Closed-form bounds for a C₂₁H₁₅ radical with four hexagons in the Hubbard model

The molecule is C₂₁H₁₅, with the SMILES [CH2]C(=C)c1ccc2cc3ccc4ccccc4c3cc2c1. Its 21 carbons, numbered in that order, have one π orbital each, and the 24 bonds are 1–2–3, 4–5–…–21, 2–4, 4–21, 7–20, 9–18 and 12–17. The Hamiltonian is H = −t Σ hᵢⱼ + U Σ nᵢ↑nᵢ↓, where hᵢⱼ = Σσ (c†ᵢσ cⱼσ + h.c.) hops along a bond. Here t = 1 and U = 1, so energies are in units of t.

We bracket E₀, the lowest energy of this finite lattice model with 21 π electrons, from the bond graph and its spectrum. Working figures are rounded, while bounds come from interval arithmetic.

Bounds are rounded outwards (lower ones down, upper ones up), and working figures to the nearest. Gaps and percentages come from the printed bounds, and a percentage after “at least” is rounded down.

The graph is bipartite, with the 11 atoms 1, 3, 4, 6, 8, 10, 12, 14, 16, 18 and 20 on one sublattice and 10 on the other, so by Lieb's theorem the ground state has spin 1/2. Its adjacency matrix A has one zero eigenvalue, and the others are ±x, where y = x² solves y¹⁰ − 24y⁹ + 241y⁸ − … + 98 = 0. So x = 2.4950, 2.2441, 1.9213, 1.6109, 1.4649, 1.2545, 1.1058, 0.9001, 0.7129 and 0.4381. Dropping the repulsion gives E₀ ≥ −2Σx ≥ −28.296.

At half filling the repulsion equals 0.5Σ(nᵢ − 1)². Give each atom all of its repulsion and half of each hop. Its d neighbours act as one orbital with hopping √d/2, so that star's lowest energy is 0.25 − √(0.0625 + d). With two of degree 1, 11 of degree 2 and eight of degree 3, E₀ ≥ −2×0.7808 − 11×1.1862 − 8×1.5000 = −26.6098.

Langer and Mattis's bound splits H − 5.25 by spin, into two copies of Tσ + 0.25Σsᵢ(nᵢσ − ½), where Tσ is one spin's hopping and sᵢ = 2nᵢ,−σ − 1 = ±1 is conserved. With s the diagonal matrix of those signs, each is at least −½tr√(A² + 0.0625 − 0.25(As + sA)). Changing sign on one sublattice reverses only the last term, so by concavity it can be dropped:
E₀ ≥ 5.25 − tr√(A² + 0.0625) ≈ 5.25 − 2(2.5075 + 2.2580 + 1.9375 + 1.6302 + 1.4861 + 1.2792 + 1.1337 + 0.9342 + 0.7555 + 0.5044) − 0.25 = −23.8526, and the certified bound is E₀ ≥ −23.853.

For upper bounds, let the two spins fill the negative levels of −A with opposite staggered potentials ±Δ. At Δ = 0.05, with ω = √(x² + Δ²), each eigenvalue ±x contributes −x²/ω to the hopping energy and Δ/ω to the total staggered moment.

x | eigenvalues | ω | x²/ω | Δ/ω
2.4950 | 2 | 2.496 | 2.494 | 0.020
2.2441 | 2 | 2.245 | 2.243 | 0.022
1.9213 | 2 | 1.922 | 1.921 | 0.026
1.6109 | 2 | 1.612 | 1.610 | 0.031
1.4649 | 2 | 1.466 | 1.464 | 0.034
1.2545 | 2 | 1.255 | 1.254 | 0.040
1.1058 | 2 | 1.107 | 1.105 | 0.045
0.9001 | 2 | 0.901 | 0.899 | 0.055
0.7129 | 2 | 0.715 | 0.711 | 0.070
0.4381 | 2 | 0.441 | 0.435 | 0.113
0.0000 | 1 | 0.050 | 0.000 | 1.000

The hopping energy is −28.272, and the moment per atom is m = 0.0910. Each atom's double occupancy is (1 − mᵢ²)/4, and uneven moments only lower the total, so this spin-density wave's repulsion is at most 5.25(1 − m²) ≈ 5.207, and E₀ ≤ −23.065. A self-consistent unrestricted determinant reaches −23.186, with |n↑ − n↓| = 0.57 (1, 3), 0.10 (2), 0.03 (21), 0.02 (4), 0.01 (5, 6, 7, 8, 19), 0.004 (9, 11, 20), 0.002 (10, 18), 0.001 (13, 15, 17), 0.0007 (12, 16) and 0.0006 (14) on the atoms in brackets.

A product of singlets puts the six-electron ground state on the hexagons {4, 5, 6, 7, 20, 21} and {12, 13, 14, 15, 16, 17} (at most −6.6011 each) and the two-electron one on 2–3, 8–9, 10–11 and 18–19 (0.5 − √4.25 = −1.5616 each), and leaves one electron on atom 1. The other eight bonds average to zero, so E₀ ≤ −19.448.

With the unrestricted determinant, −23.853 ≤ E₀ ≤ −23.186, a gap of 2.9% of that state's binding energy from separate atoms. A matrix-product state of bond dimension 200 reaches −23.514, so at least 49% of that gap is on the upper side. Redoing the closed-form constructions at other U gives:

U | E₀ ≥ | ≤ spin-density wave | ≤ product of singlets | gap to the best of these
0.5 | −25.938 | −25.676 | −21.612 | 1.0%
2 | −20.386 | −17.944 | −15.763 | 14%
4 | −15.482 | −10.962 | −10.651 | 41%
8 | −10.069 | −5.853 | −5.984 | 68%
16 | −5.679 | −2.981 | −3.105 | 83%